Random springs in a harmonic Union Jack lattice: the zero-point energy

Atoms of mass 1 (A) and 2 (B) on the infinite Union Jack lattice (a square lattice of A sites, with a B site in every square joined to its corners) have one displacement x each. An A site (1/2 of all) has 4 square bonds and 4 diagonal bonds, and a B site has 4 diagonal bonds. A bond costs ½K(x_i − x_j)², with K = 4 (square) and 1 (diagonal). Independently, with probability 1/5, each square bond has its stiffness multiplied by 4.
Bound the quantum ground-state energy per atom, e, with ħ = 1.

Bounds and ranges, including those in percent, are rounded outwards (lower ends down, upper ends up). Gaps and other percentages come from the printed bounds.

Let ξ = 1 or 4 be the factor on a square bond's stiffness, so that ξ_k = ⟨ξᵏ⟩ = 1.6, 4, 13.6, 52. With D the force-constant matrix in mass-weighted coordinates, e = ½ tr √D per atom. This is 1.43067 to 1.43075 if every ξ = 1, and 2.33615 to 2.33633 if every ξ = 4. It is jointly concave in the ξ's and, as a trace norm, jointly convex in their square roots. By Jensen's inequality, the uniform crystal with ξ = 1.6 gives e ≤ 1.6639, and that with ξ = 1.44 = ⟨√ξ⟩² gives e ≥ 1.6059. Raising one ξ lowers D^(−1/2), and with it the slope of e in any other, so e is also concave in the probability. Two pure domains thus give e ≥ 4/5 × 1.43067 + 1/5 × 2.33615 ≥ 1.6117.

At most μ₀ = 1 mode per atom can have ω > 0. The moments μ_k = tr Dᵏ per atom are sums over closed walks on the springs. Staying on one has the weight K(1/m_i + 1/m_j), and stepping to another at the same atom ±K/m. Using one square bond j times brings a factor ξ_j:
μ₁ = 3 + 8ξ₁ = 15.8
μ₂ = 12 + 64ξ₁ + 64ξ₂ + 96ξ₁² = 616.16
μ₃ = 54 + 408ξ₁ + 768ξ₂ + 1152ξ₁² + 512ξ₃ + 2304ξ₁ξ₂ + 768ξ₁³ = 31582.448
μ₄ = 257 + 2368ξ₁ + 6400ξ₂ + 9344ξ₁² + 8192ξ₃ + 36864ξ₁ξ₂ + 12288ξ₁³ + 4096ξ₄ + 24576ξ₁ξ₃ + 13824ξ₂² + 39936ξ₁²ξ₂ + 4096ξ₁⁴ = 1855976.8336

Now 2e sums ω over the modes, and μ_k sums ω²ᵏ. By Hölder's inequality, e ≤ ½√(μ₀μ₁) ≤ 1.9875 and e ≥ ½√(μ₁³/μ₂) ≥ 1.2650. Polynomials that are nonnegative for ω ≥ 0 and have no odd power beyond ω, summed over the modes, do better:
(ω − 3)²(ω − 7)²(ω² + 20ω + 121) = ω⁶ − 137ω⁴ + 9223ω² − 42000ω + 53361 ≥ 0, so 84000e ≤ 53361μ₀ + 9223μ₁ − 137μ₂ + μ₃, or e ≤ 1.7412.
ω(ω − 4)²(ω − 8)²(11ω³ + 264ω² + 2224ω + 6912) = 11ω⁸ − 1824ω⁶ + 105216ω⁴ − 3031040ω² + 7077888ω ≥ 0, so 14155776e ≥ 3031040μ₁ − 105216μ₂ + 1824μ₃ − 11μ₄, or e ≥ 1.4305.

Such polynomials with n double roots need the moments up to μ_2n, and the best roots are Gauss nodes. The moments are exact, from an expansion in the fluctuations of ξ with the listed number of terms.
n | μ_2n/μ_(2n−1) | terms | e ≥ | e ≤ | gap/upper bound | seconds from n − 1 to n
2 | 58.8 | 176 | 1.437 | 1.730 | 17% | 0.002
3 | 67.5 | 1296 | 1.501 | 1.667 | 10% | 0.005
4 | 72.7 | 9253 | 1.553 | 1.646 | 5.7% | 0.02
5 | 76.5 | 63197 | 1.591 | 1.640 | 3.0% | 0.2
6 | 79.4 | 418877 | 1.6124 | 1.6378 | 1.6% | 2
7 | 81.8 | 2732625 | 1.6243 | 1.6370 | 0.78% | 20
In all, 1.6243 ≤ e ≤ 1.6370.

The random mixture lies 0.7% to 1.6% above two pure domains. At other probabilities, with n = 6 or the domains for the lower bound:
probability | μ₁ | μ₂ | e ≥ | e ≤ | excess over domains
0.1 | 13.4 | 417.44 | 1.5212 (domains) | 1.5368 | at most 1.1%
0.25 | 17 | 722 | 1.6601 | 1.6871 | 0.1% to 1.9%
0.5 | 23 | 1316 | 1.891 | 1.923 | 0.3% to 2.2%
0.75 | 29 | 2018 | 2.1097 (domains) | 2.1389 | at most 1.4%
0.9 | 32.6 | 2491.04 | 2.2456 (domains) | 2.2605 | at most 0.67%